The order of levels in a quadratic-plus-quartic potential in three dimensions

(a) A particle in three dimensions has H = −∇² + V with V = 4r⁴ − 2r² (ħ²/2m = 1). Let E(n, ℓ) be the level with n radial nodes and angular momentum ℓ ≥ 0. Place E(1, 0) among the nodeless levels E(0, ℓ).
(b) Place E(1, 1) among the nodeless levels E(0, ℓ). The rest is as in (a).
(c) Place E(1, 2) among the nodeless levels E(0, ℓ). The rest is as in (a).

Bounds are rounded outwards (lower ones down, upper ones up). Percentages come from the rounded numbers as printed.

(a) Sector ℓ = 0. Here ∇²ψ = ψ″ + 2ψ′/r, with weight r². The harmonic potential V₀ = 9r² has levels eₙ = 3(4n + 3). Since
  V − V₀ + 38/5 = 4r⁴ − 11r² + 38/5 = 4(r² − 11/8)² + 3/80 ≥ 0
min–max gives E(1, 0) ≥ 21 − 38/5 = 67/5.

Take φ = e^(−3r²/2) and the orthogonal χ = (r² − 1/2)φ. Matrix elements are taken as (g, Hh) = ∫(g′h′ + Vgh). Averaging over the normalized φ², ⟨rⁿ⁺²⟩/⟨rⁿ⟩ = (n + 3)/6, so ⟨r²⟩ = 1/2, ⟨r⁴⟩ = 5/12, ⟨r⁶⟩ = 35/72 and ⟨r⁸⟩ = 35/48. Then
  (φ, Hφ) = ⟨4r⁴ + 7r²⟩ = 5/3 + 7/2 = 31/6
  (φ, Hχ) = ⟨4r⁶ + 5r⁴ − 19r²/2⟩ = 35/18 + 25/12 − 19/4 = −13/18
  (χ, Hχ) = ⟨4r⁸ + 3r⁶ − 18r⁴ + 47r²/4⟩ = 35/12 + 35/24 − 15/2 + 47/8 = 11/4
  ‖χ‖² = ⟨r⁴ − r² + 1/4⟩ = 5/12 − 1/2 + 1/4 = 1/6
The Ritz values solve (E − 31/6)(E − 33/2) = 169/54, so E(0, 0) ≤ 65/6 − √((17/3)² + 169/54) = 65/6 − √11418/18 < 4.90 and E(1, 0) ≤ 65/6 + √((17/3)² + 169/54) = 65/6 + √11418/18 < 16.77.

Sector ℓ = 1, where ψ = rf(r) times a harmonic and the weight is r⁴. The state f = e^(−ar²/2) has ⟨rⁿ⁺²⟩/⟨rⁿ⟩ = (n + 5)/(2a), and kinetic energy 5a/2. So ⟨H⟩ = 5a/2 + 35/a² − 5/a, which has a minimum near a = 2.82, and a = 3 gives E(0, 1) ≤ 15/2 + 35/9 − 5/3 = 175/18 < 9.73.

Sector ℓ = 3, where ψ = r³f(r) times a harmonic and the weight is r⁸. Here H ≥ inf U with U = V + div W − W² and div W = W′ + 8W/r. For W = 3r,
  div W = 27 and W² = 9r²
  U = 4r⁴ − 11r² + 27
  U − 97/5 = 4r⁴ − 11r² + 38/5 = 4(r² − 11/8)² + 3/80 ≥ 0
so E(0, 3) ≥ 97/5 = 19.4.

So E(0, 1) < E(1, 0) < E(0, 3), with 13.40 ≤ E(1, 0) ≤ 16.77, a width of 29% of its numerical height above E(0, 0). These bounds don't place E(0, 2). Numerically (uncertified), E(1, 0) ≈ 16.474, E(0, 0) ≈ 4.833, E(0, 1) ≈ 9.534, E(0, 2) ≈ 14.984 and E(0, 3) ≈ 21.031.

(b) Sector ℓ = 1. Writing ψ = rYf(r), with Y a spherical harmonic, makes f a radial function in 5 dimensions, with ∇²f = f″ + 4f′/r and weight r⁴. The harmonic potential V₀ = 9r² has levels eₙ = 3(4n + 5). Since
  V − V₀ + 38/5 = 4r⁴ − 11r² + 38/5 = 4(r² − 11/8)² + 3/80 ≥ 0
min–max gives E(1, 1) ≥ 27 − 38/5 = 97/5.

Take φ = √r·e^(−7r²/4) and the orthogonal χ = (r² − 6/7)φ. Averaging over the normalized φ², ⟨rⁿ⁺²⟩/⟨rⁿ⟩ = (n + 6)/7, so ⟨1/r²⟩ = 7/4, ⟨r²⟩ = 6/7, ⟨r⁴⟩ = 48/49, ⟨r⁶⟩ = 480/343 and ⟨r⁸⟩ = 5760/2401. Then
  (φ, Hφ) = ⟨4r⁴ + 41r²/4 − 7/2 + 1/(4r²)⟩ = 192/49 + 123/14 − 7/2 + 7/16 = 7559/784
  (φ, Hχ) = ⟨4r⁶ + 191r⁴/28 − 135r²/7 + 17/4 − 3/(14r²)⟩ = 1920/343 + 2292/343 − 810/49 + 17/4 − 3/8 = −1031/2744
  (χ, Hχ) = ⟨4r⁸ + 95r⁶/28 − 3149r⁴/98 + 6229r²/196 − 33/7 + 9/(49r²)⟩ = 23040/2401 + 11400/2401 − 75576/2401 + 18687/686 − 33/7 + 9/28 = 54885/9604
  ‖χ‖² = ⟨r⁴ − 12r²/7 + 36/49⟩ = 48/49 − 72/49 + 36/49 = 12/49
The Ritz values solve (E − 7559/784)(E − 18295/784) = 1062961/1843968, so E(0, 1) ≤ 12927/784 − √((671/98)² + 1062961/1843968) < 9.60 and E(1, 1) ≤ 12927/784 + √((671/98)² + 1062961/1843968) < 23.38.

Sector ℓ = 2, where ψ = r²f(r) times a harmonic and the weight is r⁶. The state f = e^(−ar²/2) has ⟨rⁿ⁺²⟩/⟨rⁿ⟩ = (n + 7)/(2a), and kinetic energy 7a/2. So ⟨H⟩ = 7a/2 + 63/a² − 7/a, which has a minimum near a = 3.10, and a = 3 gives E(0, 2) ≤ 21/2 + 7 − 7/3 = 91/6 < 15.17.

Sector ℓ = 4, where ψ = r⁴f(r) times a harmonic and the weight is r¹⁰. Here H ≥ inf U with U = V + div W − W² and div W = W′ + 10W/r. For W = 3r,
  div W = 33 and W² = 9r²
  U = 4r⁴ − 11r² + 33
  U − 127/5 = 4r⁴ − 11r² + 38/5 = 4(r² − 11/8)² + 3/80 ≥ 0
so E(0, 4) ≥ 127/5 = 25.4.

So E(0, 2) < E(1, 1) < E(0, 4), with 19.40 ≤ E(1, 1) ≤ 23.38, a width of 29% of its numerical height above E(0, 1). These bounds don't place E(0, 3). Numerically (uncertified), E(1, 1) ≈ 23.028, E(0, 1) ≈ 9.534, E(0, 2) ≈ 14.984, E(0, 3) ≈ 21.031 and E(0, 4) ≈ 27.581.

(c) Sector ℓ = 2. Writing ψ = r²Yf(r), with Y a spherical harmonic, makes f a radial function in 7 dimensions, with ∇²f = f″ + 6f′/r and weight r⁶. Let ξ = P exp(−∫W dr) have one node. States that vanish at ξ's node form a subspace of codimension one, on which Barta's argument works on each side, so E(1, 2) ≥ inf U with U = Hξ/ξ = V + div W − W² + (2WP′ − ∇²P)/P and div W = W′ + 6W/r. W is chosen to cancel the pole, and primes mean d/dr. Take P = r² − 1 and W = 7r/2. Then
  2WP′ − ∇²P = 14r² − 14 = 14(r² − 1)
  V + div W − W² = 4r⁴ − 57r²/4 + 49/2
  U = 4r⁴ − 57r²/4 + 77/2
  U − 103/4 = 4r⁴ − 57r²/4 + 51/4 = 4(r² − 57/32)² + 15/256 ≥ 0
so E(1, 2) ≥ 103/4 = 25.75.

Take φ = √r·e^(−2r²) and the orthogonal χ = (r² − 1)φ. Averaging over the normalized φ², ⟨rⁿ⁺²⟩/⟨rⁿ⟩ = (n + 8)/8, so ⟨1/r²⟩ = 4/3, ⟨r²⟩ = 1, ⟨r⁴⟩ = 5/4, ⟨r⁶⟩ = 15/8 and ⟨r⁸⟩ = 105/32. Then
  (φ, Hφ) = ⟨4r⁴ + 14r² − 4 + 1/(4r²)⟩ = 5 + 14 − 4 + 1/3 = 46/3
  (φ, Hχ) = ⟨4r⁶ + 10r⁴ − 26r² + 21/4 − 1/(4r²)⟩ = 15/2 + 25/2 − 26 + 21/4 − 1/3 = −13/12
  (χ, Hχ) = ⟨4r⁸ + 6r⁶ − 44r⁴ + 177r²/4 − 13/2 + 1/(4r²)⟩ = 105/8 + 45/4 − 55 + 177/4 − 13/2 + 1/3 = 179/24
  ‖χ‖² = ⟨r⁴ − 2r² + 1⟩ = 5/4 − 2 + 1 = 1/4
The Ritz values solve (E − 46/3)(E − 179/6) = 169/36, so E(0, 2) ≤ 271/12 − √((29/4)² + 169/36) < 15.02 and E(1, 2) ≤ 271/12 + √((29/4)² + 169/36) < 30.16.

Sector ℓ = 3, where ψ = r³f(r) times a harmonic and the weight is r⁸. Take f = φ = r e^(−2r²), so that f′/φ = 1/r − 4r. Averaging over the normalized φ², ⟨rⁿ⁺²⟩/⟨rⁿ⟩ = (n + 11)/8, so ⟨1/r²⟩ = 8/9, ⟨r²⟩ = 11/8 and ⟨r⁴⟩ = 143/64. Then
  kinetic = ⟨16r² − 8 + 1/r²⟩ = 22 − 8 + 8/9 = 134/9
  potential = ⟨4r⁴ − 2r²⟩ = 143/16 − 11/4 = 99/16
and E(0, 3) ≤ 134/9 + 99/16 = 3035/144 < 21.08.

Sector ℓ = 5, where ψ = r⁵f(r) times a harmonic and the weight is r¹². Here H ≥ inf U with U = V + div W − W² and div W = W′ + 12W/r. For W = 7r/2,
  div W = 91/2 and W² = 49r²/4
  U = 4r⁴ − 57r²/4 + 91/2
  U − 131/4 = 4r⁴ − 57r²/4 + 51/4 = 4(r² − 57/32)² + 15/256 ≥ 0
so E(0, 5) ≥ 131/4 = 32.75.

So E(0, 3) < E(1, 2) < E(0, 5), with 25.75 ≤ E(1, 2) ≤ 30.16, a width of 29% of its numerical height above E(0, 2). These bounds don't place E(0, 4). Numerically (uncertified), E(1, 2) ≈ 29.952, E(0, 2) ≈ 14.984, E(0, 3) ≈ 21.031, E(0, 4) ≈ 27.581 and E(0, 5) ≈ 34.572.